Pairing of 10 active nucleons in orbits of a spherical Nilsson potential: quasi-spin bounds

Above a frozen core, the model keeps three levels (1f7/2, 1f5/2, 2p3/2) at ε = 0, 3.3, 3.8 MeV, with room for 4, 3, 2 time-reversed pairs. Of the 10 nucleons, one in 1f7/2 and one in 1f5/2 stay unpaired (seniority 2), and their fixed energy 3.3 is left out. With p_j pairs in level j, and S₊ = Σ S_j₊ creating a pair in any state,
H = 6.6 p₂ + 7.6 p₃ − G S₊S₋, G = 0.25 MeV.
Bound the lowest energy E in this sector.

Bounds are rounded outwards (lower ones down, upper ones up), and the terms that go into them to the safe side. Gaps come from the printed numbers, unless stated otherwise.

Blocking leaves Ω = 3, 2, 2 places for 4 pairs. The levels are quasi-spins 3/2, 1, 1, with S_j₊S_j₋ = p_j(Ω_j − p_j + 1). The Fermi sea p = (3, 1, 0) gives E ≤ 6.6 − 0.25·(3·1 + 1·2) = 5.35. The total quasi-spin is ≤ 7/2, so its Casimir gives S₊S₋ ≤ 4·4 = 16 and E ≥ 6.6 − 0.25·16 = 2.6. The state φ that attains 16 fills each level to 4/7, and has energy (4/7)·28.4 − 4 ≤ 12.229.

Cauchy–Schwarz. Here the hole ordering S₊S₋ = S₋S₊ + 1 does better. With weights w = 0.1, 0.45, 0.45 of sum 1, S₋S₊ ≤ Σ S_j₋S_j₊/w_j, so H ≥ Σ f_j(p_j) − 0.25 with convex f_j:
f₁ = −(0.25/0.1)(p + 1)(3 − p), increments −2.500, 2.500, 7.500
f₂ = 6.6 p − (0.25/0.45)(p + 1)(2 − p), increments 6.600, 7.711
f₃ = 7.6 p − (0.25/0.45)(p + 1)(2 − p), increments 7.600, 8.711
The 4 smallest increments end at 7.500 (next: 7.600) and give p = (3, 1, 0), so E ≥ 0 + 5.4888 − 1.1112 − 0.25 ≥ 4.127.

Two-level pieces. Write H as a sum of two pieces, each with one step of the spectrum and a share of G, so that E is at least the sum of their minima. With q pairs above level k, a piece is tridiagonal in q, for two quasi-spins that Perron–Frobenius makes maximal.
k | piece | quasi-spins | q | lowest ≥
1 | 6.6 q − 0.235 S₊S₋ | 3/2, 2 | 1 to 4 | 4.7881
2 | 1 q − 0.015 S₊S₋ | 5/2, 1 | 0 to 2 | −0.1238
Piece 1 has diagonal (4.955, 10.85, 17.685, 25.46) and off-diagonal −0.235·(√18, √24, √12). Shifted by −4.7881, its pivots are 0.167, 0.106, 0.386, 19 > 0.
Piece 2 has diagonal (−0.12, 0.835, 1.85) and off-diagonal −0.015·(4, √18). Shifted by 0.1238, its pivots are 0.00380, 0.0114, 1.6 > 0.
Summing both, E ≥ 4.664.

Barta. No off-diagonal element of H is positive, so E is at least the least local energy Hψ/ψ of any ψ > 0. With the amplitude Π x_j^p_j on each placement of the 4 pairs, Hψ/ψ = Σ 2ε_j p_j − G[4 + (Σ p_j/x_j)(Σ (Ω_j − p_j) x_j)]. For x = 1, 0.217, 0.0958, the five lowest of the 8 fillings p and the highest are
(3, 0, 1): 7.6 − 0.25·(4 + 13.4385·0.5298) ≥ 4.820
(3, 1, 0): 6.6 − 0.25·(4 + 7.6083·0.4086) ≥ 4.822
(0, 2, 2): 28.4 − 0.25·(4 + 30.0935·3) ≥ 4.829
(2, 0, 2): 15.2 − 0.25·(4 + 22.8769·1.434) ≥ 5.998
(1, 1, 2): 21.8 − 0.25·(4 + 26.4852·2.217) ≥ 6.120
(1, 2, 1): 20.8 − 0.25·(4 + 20.6551·2.0958) ≥ 8.977
So E ≥ 4.820.

Pair vibrations (RPA). Close the lowest level, with three pairs and energy 0. Let b = S_j₋/√Ω_j above and S_j₊/√Ω_j below. Then b†b is at most the number of excitations and [b, b†] ≤ 1, so Bogoliubov's sum of squares for true bosons, if stable, still bounds H from below. The modes solve
3/z + 2/(6.6 − z) + 2/(7.6 − z) = 1/0.25.
At z = 5.7633 the left side is at most 0.52054 + 2.39035 + 1.08891 < 1/0.25, so this chemical potential is stable, and the root below that is ≤ 0.8953. Its shift from the closed level gives the zero-point energy, and the extra pair counts at the chemical potential, so E ≥ 0 + 5.7633 − (0.8953 − 0) ≥ 4.868.

The projected BCS state (S₁₊ + 0.1 S₂₊ + 0.048 S₃₊)⁴|blocked⟩/4! has a squared norm of about 0.0252, the t⁴ coefficient of (1 + t)³ (1 + 0.01 t)² (1 + 0.002304 t)². It has ⟨p⟩ ≈ 2.98, 0.828, 0.195 and, from unrounded values, Σ 2ε_j⟨p_j⟩ ≤ 6.95119 and ⟨S₊S₋⟩ ≥ 7.84251, so E ≤ 6.95119 − 0.25·7.84251 ≤ 4.9906. Barta's least and greatest local energies Hψ/ψ for a converged ψ > 0 (8 components, 10 ms) give 4.9830 ≤ E ≤ 4.9831, with ⟨p⟩ ≈ 2.98, 0.847, 0.178. That upper bound is a gain of 0.3669 MeV on the sea, of which this projected state misses 2.0%.

The column G = 0.25 gives the gap from each lower bound above to 4.9831, as a share of that gain. The other two use their own gains, and retuned, unrounded bounds.
method | G = 0.0625 | G = 0.25 | G = 1 | time
Casimir | 2885% | 650% | 133% | <1 ms
Cauchy–Schwarz | 1047% | 233% | 95% | 30 ms
two-level pieces | 490% | 87% | 7.2% | 20 ms
Barta | 120% | 44% | 14% | 20 ms
bosons | 18% | 31% | 70% | 20 ms